Kerr modes with pair creation on an infinite decorated chain of three sites per cell

The a are boson annihilation operators, with no limit on the numbers n = a†a. H is the sum of h over all shifts of the site numbers by multiples of 3. Enclose the ground-state energy per cell, e₀, for
  (a) h = −4a₂†a₂ + 3a₁†²a₁² + a₂†²a₂² + a₃†²a₃² − (12a₁ + 3a₂ + 3a₃ + 6a₁a₂ + 6a₁a₃ + a₁a₄ + 3a₂a₄ + 3a₂a₅ + h.c.)
  (b) h = −2a₁†a₁ − 8a₂†a₂ − 8a₃†a₃ + a₁†²a₁² + a₂†²a₂² + a₃†²a₃² − (3a₁ + 6a₁a₂ + 2a₁a₃ + 6a₁a₄ + 6a₂a₄ + 2a₂a₅ + h.c.)
  (c) h = 2a₁†a₁ − 4a₂†a₂ + a₃†a₃ + a₁†²a₁² + a₂†²a₂² + a₃†²a₃² − (2a₁ + 2a₂ + 6a₃ + a₁a₂ + a₁a₃ + 3a₁a₄ + 3a₂a₄ + 6a₂a₅ + h.c.)
  (d) h = 4a₁†a₁ + a₂†a₂ + a₃†a₃ + a₁†²a₁² + 2a₂†²a₂² + a₃†²a₃² − (8a₁ + 4a₂ + 6a₃ + a₁a₂ + a₁a₃ + 6a₁a₄ + 6a₂a₄ + 6a₂a₅ + h.c.)

(a) With |A|² = A†A, put each term that changes the n's into a square:
  |3a₁ − 2a₂†|² = 4 + 9a₁†a₁ + 4a₂†a₂ − (6a₁a₂ + h.c.)
  6|a₁ − a₃†|² = 6 + 6a₁†a₁ + 6a₃†a₃ − (6a₁a₃ + h.c.)
  |a₁ − a₄†|² = 1 + a₁†a₁ + a₄†a₄ − (a₁a₄ + h.c.)
  (1/4)|3a₂ − 4a₄†|² = 4 + (9/4)a₂†a₂ + 4a₄†a₄ − (3a₂a₄ + h.c.)
  3|a₂ − a₅†|² = 3 + 3a₂†a₂ + 3a₅†a₅ − (3a₂a₅ + h.c.)
  6|−2 + a₁|² = 24 + 6a₁†a₁ − (12a₁ + h.c.)
  |−3 + a₂|² = 9 + a₂†a₂ − (3a₂ + h.c.)
  (3/2)|−2 + a₃|² = 6 + (3/2)a₃†a₃ − (3a₃ + h.c.)
Since a†²a² = n(n − 1), what is left, up to shifts, is −57 and a function of each whole number n:
  3n₁(n₁ − 1) − 27n₁ ≥ −75, at n₁ = 5
  n₂(n₂ − 1) − (69/4)n₂ ≥ −333/4, at n₂ = 9
  n₃(n₃ − 1) − (15/2)n₃ ≥ −18, at n₃ = 4
The squares are nonnegative, so adding all this gives e₀ ≥ −933/4 = −233.25.

For an upper bound, take coherent states with α = (2, 3, 2) in every cell, which replace each a and a† by its α. Then ⟨h⟩ = −4·9 + 3·16 + 81 + 16 − 24·2 − 6·3 − 6·2 − 12·6 − 12·4 − 2·4 − 6·6 − 6·9 = −187.

Hence −233.25 ≤ e₀ ≤ −187, a gap of 25% of the trial energy's depth below the vacuum (at 0).

(b) Take
  6|a₁ − a₂†|² = 6 + 6a₁†a₁ + 6a₂†a₂ − (6a₁a₂ + h.c.)
  (1/3)|2a₁ − 3a₃†|² = 3 + (4/3)a₁†a₁ + 3a₃†a₃ − (2a₁a₃ + h.c.)
  6|a₁ − a₄†|² = 6 + 6a₁†a₁ + 6a₄†a₄ − (6a₁a₄ + h.c.)
  6|a₂ − a₄†|² = 6 + 6a₂†a₂ + 6a₄†a₄ − (6a₂a₄ + h.c.)
  2|a₂ − a₅†|² = 2 + 2a₂†a₂ + 2a₅†a₅ − (2a₂a₅ + h.c.)
  (3/4)|−4 + a₁|² = 12 + (3/4)a₁†a₁ − (3a₁ + h.c.)
What is left, up to shifts, is −35 and
  n₁(n₁ − 1) − (337/12)n₁ ≥ −845/4, at n₁ = 15
  n₂(n₂ − 1) − 24n₂ ≥ −156, at n₂ = 12
  n₃(n₃ − 1) − 11n₃ ≥ −36, at n₃ = 6
So e₀ ≥ −1753/4 = −438.25.

For an upper bound, take coherent states with α = (3.5, 3.5, 2.5) in every cell. Then ⟨h⟩ = −2·12.25 − 8·12.25 − 8·6.25 + 150.0625 + 150.0625 + 39.0625 − 6·3.5 − 12·12.25 − 4·8.75 − 12·12.25 − 12·12.25 − 4·12.25 = −379.3125.

Hence −438.25 ≤ e₀ ≤ −379.3125, a gap of 16% of the trial energy's depth below the vacuum (at 0).

(c) Take
  (1/6)|3a₁ − 2a₂†|² = 2/3 + (3/2)a₁†a₁ + (2/3)a₂†a₂ − (a₁a₂ + h.c.)
  |a₁ − a₃†|² = 1 + a₁†a₁ + a₃†a₃ − (a₁a₃ + h.c.)
  3|a₁ − a₄†|² = 3 + 3a₁†a₁ + 3a₄†a₄ − (3a₁a₄ + h.c.)
  (3/20)|4a₂ − 5a₄†|² = 15/4 + (12/5)a₂†a₂ + (15/4)a₄†a₄ − (3a₂a₄ + h.c.)
  6|a₂ − a₅†|² = 6 + 6a₂†a₂ + 6a₅†a₅ − (6a₂a₅ + h.c.)
  |−2 + a₁|² = 4 + a₁†a₁ − (2a₁ + h.c.)
  (2/3)|−3 + a₂|² = 6 + (2/3)a₂†a₂ − (2a₂ + h.c.)
  |−3 + 2a₃|² = 9 + 4a₃†a₃ − (6a₃ + h.c.)
What is left, up to shifts, is −401/12 and
  n₁(n₁ − 1) − (45/4)n₁ ≥ −75/2, at n₁ = 6
  n₂(n₂ − 1) − (296/15)n₂ ≥ −322/3, at n₂ = 10
  n₃(n₃ − 1) − 4n₃ ≥ −6, at n₃ = 2
So e₀ ≥ −737/4 = −184.25.

For an upper bound, take coherent states with α = (2.5, 3, 1.5) in every cell. Then ⟨h⟩ = 2·6.25 − 4·9 + 2.25 + 39.0625 + 81 + 5.0625 − 4·2.5 − 4·3 − 12·1.5 − 2·7.5 − 2·3.75 − 6·6.25 − 6·7.5 − 12·9 = −149.125.

Hence −184.25 ≤ e₀ ≤ −149.125, a gap of 24% of the trial energy's depth below the vacuum (at 0).

(d) Take
  |a₁ − a₂†|² = 1 + a₁†a₁ + a₂†a₂ − (a₁a₂ + h.c.)
  (1/6)|2a₁ − 3a₃†|² = 3/2 + (2/3)a₁†a₁ + (3/2)a₃†a₃ − (a₁a₃ + h.c.)
  6|a₁ − a₄†|² = 6 + 6a₁†a₁ + 6a₄†a₄ − (6a₁a₄ + h.c.)
  (1/2)|4a₂ − 3a₄†|² = 9/2 + 8a₂†a₂ + (9/2)a₄†a₄ − (6a₂a₄ + h.c.)
  6|a₂ − a₅†|² = 6 + 6a₂†a₂ + 6a₅†a₅ − (6a₂a₅ + h.c.)
  (8/3)|−3 + a₁|² = 24 + (8/3)a₁†a₁ − (8a₁ + h.c.)
  (2/5)|−5 + 2a₂|² = 10 + (8/5)a₂†a₂ − (4a₂ + h.c.)
  |−3 + 2a₃|² = 9 + 4a₃†a₃ − (6a₃ + h.c.)
What is left, up to shifts, is −62 and
  n₁(n₁ − 1) − (101/6)n₁ ≥ −159/2, at n₁ = 9
  2n₂(n₂ − 1) − (108/5)n₂ ≥ −348/5, at n₂ = 6
  n₃(n₃ − 1) − (9/2)n₃ ≥ −15/2, at n₃ = 3
So e₀ ≥ −1093/5 = −218.6.

For an upper bound, take coherent states with α = (3, 2.5, 1.5) in every cell. Then ⟨h⟩ = 4·9 + 6.25 + 2.25 + 81 + 2·39.0625 + 5.0625 − 16·3 − 8·2.5 − 12·1.5 − 2·7.5 − 2·4.5 − 12·9 − 12·7.5 − 12·6.25 = −174.3125.

Hence −218.6 ≤ e₀ ≤ −174.3125, a gap of 25% of the trial energy's depth below the vacuum (at 0).